A one-dimensional cluster A₂B₂ with contact forces

The real line holds two bosons A of mass 1 and two bosons B of mass 4. H = Σpᵢ²/2mᵢ + Σgᵢⱼδ(xᵢ − xⱼ) over six pairs (ħ = 1), where g(AA) = 1, g(AB) = −1 and g(BB) = −2. Is A₂B₂ stable, and where is the bottom E of its spectrum?

Decimal bounds, including those on the margin of stability, are rounded outwards (lower ones down, upper ones up). Percentages come from the printed bounds.

A pair of reduced mass μ has the cusp exp(−κ|x|), with κ = −μg: κ(AA) = −1 × 1/2 = −1/2, κ(AB) = 1 × 4/5 = 4/5 and κ(BB) = 2 × 2 = 4. So AB is bound at −½ × 4/5 × 1 = −2/5 and B₂ is bound at −½ × 4 × 2 = −4.

Hall–Post: the internal kinetic energy is the sum of the pairs' relative ones with weights (mᵢ + mⱼ)/10, and each weight divides that pair's energy. Dropping the AA repulsion leaves E ≥ −4 × (2/5)/(1/2) − 4/(4/5) = −41/5 = −8.2000.

Barta: E is at least the least Hψ/ψ of any positive ψ. The product ψ of the six cusps cancels every δ, and decays in each gap at the rate a = Σκ of the pairs spanning it. With vᵢ = −∂ᵢ ln ψ/mᵢ, the four orderings up to reflection have
ordering | a | v | Hψ/ψ = −Σ½mv² | probability
AABB | 11/10, 16/5, 28/5 | −11/10, −21/10, −3/5, 7/5 | −121/200 − 441/200 − 18/25 − 98/25 = −149/20 | 0.3043
ABAB | 11/10, 51/10, 28/5 | −11/10, −1, −1/2, 7/5 | −121/200 − 2 − 1/8 − 98/25 = −133/20 | 0.1909
ABBA | 11/10, 51/10, 11/10 | −11/10, −1, 1, 11/10 | −121/200 − 2 − 2 − 121/200 = −521/100 | 0.4860
BAAB | 28/5, 51/10, 28/5 | −7/5, 1/2, −1/2, 7/5 | −98/25 − 1/8 − 1/8 − 98/25 = −809/100 | 0.0188
The least value, in BAAB, proves E ≥ −809/100 = −8.0900. The probabilities go as 1/Πa, halved for ABBA and BAAB with no separate mirror image, and averaging with their unrounded values gives E ≤ −6.2205.

The v need not be a gradient. Squaring ∂ᵢ + mᵢvᵢ proves E ≥ −max Σ½mv² whenever the separation speeds of two neighbours, before and after their exchange, add up to at least −2g: −2 for AA, 2 for AB and 4 for BB. The optimum rounds to this, with v reversed and negated in mirror images.
ordering | v | Σ½mv²
AABB | −0.8, −1.8, −0.67, 1.33 | 6.3756
ABAB | −1.25, −0.99, −0.12, 1.34 | 6.33985
ABBA | −1.54, −1, 1, 1.54 | 6.3716
BAAB | −1.24, 0.5, −0.5, 1.24 | 6.4004
In AABB, for instance, AA has 2 × (−1) = −2, AB has 1.13 + 0.87 = 2 with ABAB and BB has 2 × 2 = 4. Hence E ≥ −6.4004.

For an upper bound, let the rate in a gap depend freely on the two groups that it separates: a = 1.3 for A–AB₂, 5.5 for B–A₂B, 3 for A₂–B₂ and 5.3 for AB–AB.
ordering | probability | v | Σ½mv² | contacts Σga
AABB | 0.3533 | −1.3, −1.7, −0.625, 1.375 | 6.853 | 1.3 − 3 − 11 = −12.7
ABAB | 0.2000 | −1.3, −1, −0.2, 1.375 | 6.646 | −1.3 − 5.3 − 5.5 = −12.1
ABBA | 0.4231 | −1.3, −1, 1, 1.3 | 5.690 | −1.3 − 10.6 − 1.3 = −13.2
BAAB | 0.0236 | −1.375, 0.2, −0.2, 1.375 | 7.603 | −5.5 + 5.3 − 5.5 = −5.7
The unrounded entries give E ≤ −6.2889, and sums of 3, 8 and 24 such functions, with identical particles told apart and then symmetrized, give −6.3085, −6.3155 and −6.3179 (0.85 s).

Against E ≤ −6.3179, relative gaps are 30% for Hall–Post, 28% for Barta and 0.79% for the unrounded v, whose bound is −6.3675 (10 ms). Dropping the AA repulsion lowers that to −6.989. Uncertified, the optimum's multipliers (and the trial state) give probability 0.357 (0.399) to ABBA, 0.412 (0.373) to AABB and 0.205 (0.205) to ABAB, the trial state's three likeliest orderings, while ⟨δ⟩ is 0.45 (0.53) for AA, 1.21 (1.21) for AB and 4.16 (4.15) for BB.

The same bound on the fragments gives thresholds of at least −5.4866 for A + AB₂, −4 for A₂ + B₂, −4/5 for AB + AB and at least −0.6004 for B + A₂B. So A₂B₂ is stable, by at least 0.8313, or about 13% of |E|.